The low levels of He₄H₅¹²⁺ as a centred tetrahedron with a larger concentric tetrahedron

Nucleus 1 (charge 1) is at the origin; nuclei 2–5 (charge 2) are 0.64 from the origin along (1,1,1), (1,−1,−1), (−1,1,−1) and (−1,−1,1); nuclei 6–9 (charge 1) are 1.28 from the origin along (1,1,1), (1,−1,−1), (−1,1,−1) and (−1,−1,1). They are held fixed. An electron in ℝ³, at distances r₁, …, r₉ from them, has H = −½Δ − 1/r₁ − 2/r₂ − 2/r₃ − 2/r₄ − 2/r₅ − 1/r₆ − 1/r₇ − 1/r₈ − 1/r₉ in atomic units. Which levels lie below −5.78, and in what order?

Bounds are rounded outwards (lower ones down, upper ones up). Gaps come from the printed bounds.

The point group Td makes the sites within {2–5} and {6–9} equivalent. Its 5 symmetry sectors are named here by a function that belongs to each, about the centroid, (s) being the invariant one; (x²−y²) is 2-fold, and (x,y,z) and (z(x²−y²)) are 3-fold. The second level of (s) is called 2(s). One s orbital on each of the 9 sites spans 3×(s) and 2×(x,y,z), and the 27 p orbitals span 2×(s), 5×(x,y,z), 2×(x²−y²) and 2×(z(x²−y²)).

The table gives the distances Rᵢⱼ and, from their unrounded values, the potential of the other charges Zⱼ and ⟨H⟩ (rounded up) in each nucleus's own 1s orbital.
site | to 1 | to 2–5 | to 6–9 | Σ Zⱼ/Rᵢⱼ | 1s energy
1 | – | 0.64 (×4) | 1.28 (×4) | 15.6 | −9.87
2 | 0.64 | 1.05 (×3) | 0.64, 1.61 (×3) | 10.7 | −11.8
6 | 1.28 | 0.64, 1.61 (×3) | 2.09 (×3) | 9.07 | −7.54

By Birman–Schwinger, the levels below −(3.4)²/2 are as many as the eigenvalues above 3.4 of Σ ZᵢPᵢₙ/n, where Zᵢ is site i's charge and Pᵢₙ projects on its shell n of Sturmians (hydrogen orbitals with exponent 3.4) in the inner product of −½Δ + 5.78. Past shell N, replacing 1/n by 0 can only lower that count, and by 1/(N+1) only raise it. The larger count is finite once 13/(N+1) < 3.4, from N = 3 on. Interval arithmetic gives these numbers of levels in each sector, and of states in all:
N | (s) | (x,y,z) | (x²−y²) | others | states | time
2 | ≥1 | ≥0 | ≥0 | ≥0 | ≥1 | 10 ms
3 | 1–7 | 1–9 | 0–3 | 0–2 | 4–46 | 40 ms
4 | 2–4 | 1–3 | 0–1 | 0 | 5–15 | 50 ms
6 | 2 | 2–3 | 1 | 0 | 10–13 | 80 ms
8 | 2 | 3 | 1 | 0 | 13 | 0.2 s
So exactly 13 states, not counting spin, lie below −5.78.

Moving the exponent from 3.4 until a count changes encloses each level E.
level | N=4 (0.2 s) | N=8 (0.4 s) | N=13 (3.7 s) | functions | last gap/(−E)
1(s) | [−14.6, −13.1] | [−14.351, −14.292] | [−14.336, −14.321] | 431 | 0.1%
2(s) | [−8.65, −6.47] | [−8.194, −8.123] | [−8.1813, −8.1737] | 431 | 0.09%
1(x,y,z) | [−11.5, −9.1] | [−10.94, −10.81] | [−10.901, −10.874] | 1034 | 0.2%
2(x,y,z) | [−7.91, −5.53] | [−7.449, −7.370] | [−7.4335, −7.4234] | 1034 | 0.1%
3(x,y,z) | [−7.07, −4.11] | [−6.21, −6.04] | [−6.167, −6.143] | 1034 | 0.4%
1(x²−y²) | [−7.21, −5.14] | [−6.884, −6.842] | [−6.8778, −6.8750] | 607 | 0.04%
Of 11 pairs of levels in different sectors, these columns order 6, 11 and 11. N = 13 proves 1(s) < 1(x,y,z) < 2(s) < 2(x,y,z) < 1(x²−y²) < 3(x,y,z).

The first excitation, to 1(x,y,z), costs between 3.42 and 3.47.

With all lengths times 2, N = 13 gives 1(s) in [−8.220, −8.186], 1(x,y,z) in [−7.221, −7.139], 2(s) in [−5.927, −5.866], 2(x,y,z) in [−5.311, −5.288], 1(x²−y²) in [−4.8751, −4.8687] and 3(x,y,z) in [−4.563, −4.524]. So these levels have the same order at both sizes.